Temple and Lehmann bounds for a power-law potential in the d wave

In the continuum in three dimensions, H = −∇² + V(r) (ħ = 1, mass ½), with V(r) = r^(5/2). Bound the lowest level E with ℓ = 2, using N-term polynomials in r times r³ e^(−2r) or in r² times r³ e^(−0.6r²) as reduced radial functions. Errors are relative to the kinetic energy.

Bounds are rounded outwards (lower ones down, upper ones up), and Temple's parameter ρ is rounded down. Errors and the gap come from the printed numbers.

Temple's bound, E ≥ ⟨H⟩ − σ²/(ρ − ⟨H⟩) with σ² = ⟨H²⟩ − ⟨H⟩², follows from (H − E)(H − ρ) ≥ 0. It needs a ρ above ⟨H⟩ and no higher than the rest of this sector's spectrum. Interval arithmetic shows V ≥ −1.419 + 1.7689r². That harmonic potential, a constant plus b²r² with b = 1.33, adds b(4n + 7) to that constant for n nodes. It therefore has its second level at −1.419 + 1.33·11 ≈ 13.211, so take ρ = 13.2. For reference, node counting gives 8.14142229 < E < 8.14142230, with a kinetic energy near 4.52. The tables give the N-term Ritz upper bound, that state's variance and Temple bound, and Lehmann's lower bound. Brackets give errors from the middle of the node count's interval.

For u = r³ e^(−2r), Hu/u = 12/r − 4 + r^(5/2). ⟨1/r⟩ = 2/3 ≈ 0.666667 and ⟨r^(5/2)⟩ = 765765√π/262144 ≈ 5.17762, so ⟨H⟩ ≈ 9.17762. The square is 144/r² − 96/r + 16 + 24r^(3/2) − 8r^(5/2) + r⁵, so ⟨H²⟩ ≈ 76.8000 − 64.0000 + 16.0000 + 58.4767 − 41.4210 + 54.1406 ≈ 99.9963 and σ² ≈ 15.768. Temple subtracts 15.768/4.0224 ≈ 3.920.
With u normalized and ru added, the matrices of 1, H and H² are S ≈ [[1, 1.75], [1.75, 3.5]], H ≈ [[9.17762, 17.2969], [17.2969, 40.2793]] and G ≈ [[99.9963, 216.001], [216.001, 628.205]]. From the unrounded entries, Ritz's equation is λ² − 27.1130λ + 161.112 ≈ 0. Lehmann's bound, the best Temple bound in the span, is the root below ρ of det(G − ρH − λ(H − ρS)), here λ² − 41.1702λ + 222.384 ≈ 0.
N | Ritz | its σ² | its Temple bound | Lehmann
1 | 9.18 (23%) | 15.77 | 5.25 (64%) | 5.25 (64%)
2 | 8.80 (15%) | 10.65 | 6.37 (39%) | 6.39 (39%)
3 | 8.52 (8.4%) | 9.05 | 6.58 (35%) | 7.19 (21%)
4 | 8.220 (1.7%) | 3.25 | 7.56 (13%) | 7.90 (5.3%)
6 | 8.182 (0.90%) | 2.11 | 7.76 (8.4%) | 7.99 (3.4%)
8 | 8.1465 (0.11%) | 0.318 | 8.083 (1.3%) | 8.115 (0.58%)
At N = 8 (80 ms), the Ritz state's innermost 1% of probability carries 63% of σ², and its outermost 1% carries 20%.

For u = r³ e^(−0.6r²), Hu/u = 8.4 − 1.44r² + r^(5/2). ⟨r²⟩ = 35/12 ≈ 2.916667 and ⟨r^(5/2)⟩ ≈ 3.973693, so ⟨H⟩ ≈ 8.173693. The square is 70.56 − 24.192r² + 16.8r^(5/2) + 2.0736r⁴ − 2.88r^(9/2) + r⁵, so ⟨H²⟩ ≈ 70.56000 − 70.56000 + 66.75804 + 22.68000 − 45.30010 + 22.89032 ≈ 67.0283 and σ² ≈ 0.2190. Temple subtracts 0.2190/5.026 ≈ 0.04357.
Adding r²u gives S ≈ [[1, 2.91667], [2.91667, 10.9375]], H ≈ [[8.17369, 24.4792], [24.4792, 106.723]] and G ≈ [[67.0283, 209.858], [209.858, 1118.04]]. From the unrounded entries, Ritz's equation is λ² − 21.94053λ + 112.3578 ≈ 0. Lehmann's is λ² − 24.05756λ + 129.5633 ≈ 0.
N | Ritz | its σ² | its Temple bound | Lehmann
1 | 8.174 (0.72%) | 0.219 | 8.130 (0.25%) | 8.130 (0.25%)
2 | 8.1438 (0.053%) | 0.0262 | 8.1386 (0.062%) | 8.1392 (0.049%)
3 | 8.14194 (0.011%) | 0.00857 | 8.1402 (0.027%) | 8.1403 (0.025%)
4 | 8.141453 (0.00068%) | 0.000696 | 8.14131 (0.0025%) | 8.14132 (0.0023%)
6 | 8.14142268 (8.5×10⁻⁶%) | 0.0000132 | 8.1414200 (0.000051%) | 8.1414201 (0.000049%)
At N = 6 (90 ms), the Ritz state's innermost 1% of probability carries 37% of σ², and its outermost 1% carries 27%. The node count's ρ = 13.6 would take Lehmann's bound to 8.1414203 (0.000044%).

With ρ = 13.2, the tables give at best 8.1414201 ≤ E ≤ 8.14142268, a gap of 0.000057%.